Is Seidl's plan optimal for four electrons with a softened Coulomb repulsion?

On a continuous line, the unit cells from x = 0 to 9 have constant densities ρ = A 0.3, B 0.4, C 0.7, D 0.9, E 0.6, F 0.4, G 0.3, H 0.2, J 0.2. Pairs at distance d repel with w = 1/√(d² + 2.25). V is the least mean repulsion of any plan, a joint distribution of the 4 positions with density ρ.

Bounds on V are rounded outwards (lower ones down, upper ones up), and percentages come from the printed numbers. Numbers after “at least” are rounded down, and those after “within” up, as is the constant κ.

With ∫xρ = 15.7 and ∫x²ρ ≈ 79.33, the mean d² of a pair is at most (2/3)(79.33 − 246.49/4) ≈ 11.8, which would need a fixed centre of mass. As w is falling and convex in d², V ≥ 1.600.

The running totals of ρ are 0.3, 0.7, 1.4, 2.3, 2.9, 3.3, 3.6, 3.8, 4. Seidl's plan puts particles where they reach t, t + 1, t + 2 and t + 3, for t uniform in (0, 1), moving linearly through
t | positions | repulsion, at the unrounded positions
0 | 0, 2.43, 3.67, 5.25 | 2.071
0.3 | 1, 2.86, 4, 6 | 2.126
0.4 | 1.25, 3, 4.17, 6.33 | 2.107
0.6 | 1.75, 3.22, 4.5, 7 | 2.075
0.7 | 2, 3.33, 4.67, 7.5 | 2.037
0.8 | 2.14, 3.44, 4.83, 8 | 1.977
0.9 | 2.29, 3.56, 5, 8.5 | 1.924
1 | 2.43, 3.67, 5.25, 9 | 1.862
Integrating over t gives V ≤ 2.04822. The plan would be optimal if w were convex in d, but w is concave below d ≈ 1.06. The tangent at d = 1.91 stays under w down to 0, and using it on that stretch makes w convex and gives V ≥ 2.03153. The two differ because neighbours come within 1.15.

A plan on cell centres becomes a continuous one, with the same distances, when all particles slide together across their cells. This one gives V ≤ 2.095:
probability | cells | d | repulsion, rounded
0.3 | ACDF | 2, 3, 5, 1, 3, 2 | 0.400 + 0.298 + 0.192 + 0.555 + 0.298 + 0.400 = 2.143
0.2 | BDEG | 2, 3, 5, 1, 3, 2 | 0.400 + 0.298 + 0.192 + 0.555 + 0.298 + 0.400 = 2.143
0.2 | BDEH | 2, 3, 6, 1, 4, 3 | 0.400 + 0.298 + 0.162 + 0.555 + 0.234 + 0.298 = 1.947
0.1 | CCEG | 0, 2, 4, 2, 4, 2 | 0.667 + 0.400 + 0.234 + 0.400 + 0.234 + 0.400 = 2.335
0.1 | CDEJ | 1, 2, 6, 1, 5, 4 | 0.555 + 0.400 + 0.162 + 0.555 + 0.192 + 0.234 = 2.098
0.1 | CDFJ | 1, 3, 6, 2, 5, 3 | 0.555 + 0.298 + 0.162 + 0.400 + 0.192 + 0.298 = 1.905

For a lower bound, take any plan and round each coordinate up or down at random, independently and without bias, to a mesh of spacing h. That adds a variance of h²/6 on average, so if w″ ≤ κ the repulsion rises by at most κh²/6 for each pair, or κh² in all. Here w″ peaks at d² = 3.375, and κ = 0.06 suffices. Whatever the plan, each cell's weight goes equally to its ends, giving node occupations m. So for any potential u on the nodes, the rounded plan costs at least the mesh bound, Σmu + min(repulsion − Σu), minimized over all their configurations. For h = 1, with an optimal u rounded:
x = 0, 1, 2, 3, 4, 5, 6, 7, 8, 9: m = 0.15, 0.35, 0.55, 0.8, 0.75, 0.5, 0.35, 0.25, 0.2, 0.1; u = 0.26, 0.456, 0.734, 0.889, 0.919, 0.772, 0.486, 0.29, 0.116, 0
Rounded down, Σmu is 2.6545 and the minimum is −0.6075, with particles at 2, 4, 4 and 7.

Finer meshes, with upper bounds from sliding plans across cells of side h (the best of which stands for V in gap/V), give
h | nodes | mesh bound | κh², rounded up | V ≥ | V ≤ | gap/V | time
1 | 10 | 2.047 | 0.060 | 1.987 | 2.095 | 5.3% | 0.02 s
1/2 | 19 | 2.0487 | 0.0150 | 2.0337 | 2.0598 | 1.3% | 0.02 s
1/4 | 37 | 2.0484 | 0.0038 | 2.0446 | 2.0509 | 0.31% | 0.1 s
1/8 | 73 | 2.04820 | 0.00094 | 2.04726 | 2.04894 | 0.082% | 1 s
1/16 | 145 | 2.04823 | 0.00024 | 2.04799 | 2.04837 | 0.019% | 10 s

The best of these bounds are 2.04799 ≤ V ≤ 2.04822, so Seidl's plan is within 0.012%, but not proved optimal. Changing the range in w = 1/√(d² + s), and taking the better of the mesh h = 1/8 and the bounds from Seidl's plan:
s | V ≥ | V ≤ | Seidl's plan | which is
0.25 | 2.5421 | 2.5422 | 2.5422 | optimal, as the tangent at d = 0.64 leaves w unchanged at all its distances
1 | 2.30332 | 2.30385 | 2.30385 | within 0.024%, but not proved optimal
6.25 | 1.62374 | 1.62425 | 1.62728 | too high by at least 0.18%
20.25 | 1.10881 | 1.10898 | 1.11503 | too high by at least 0.54%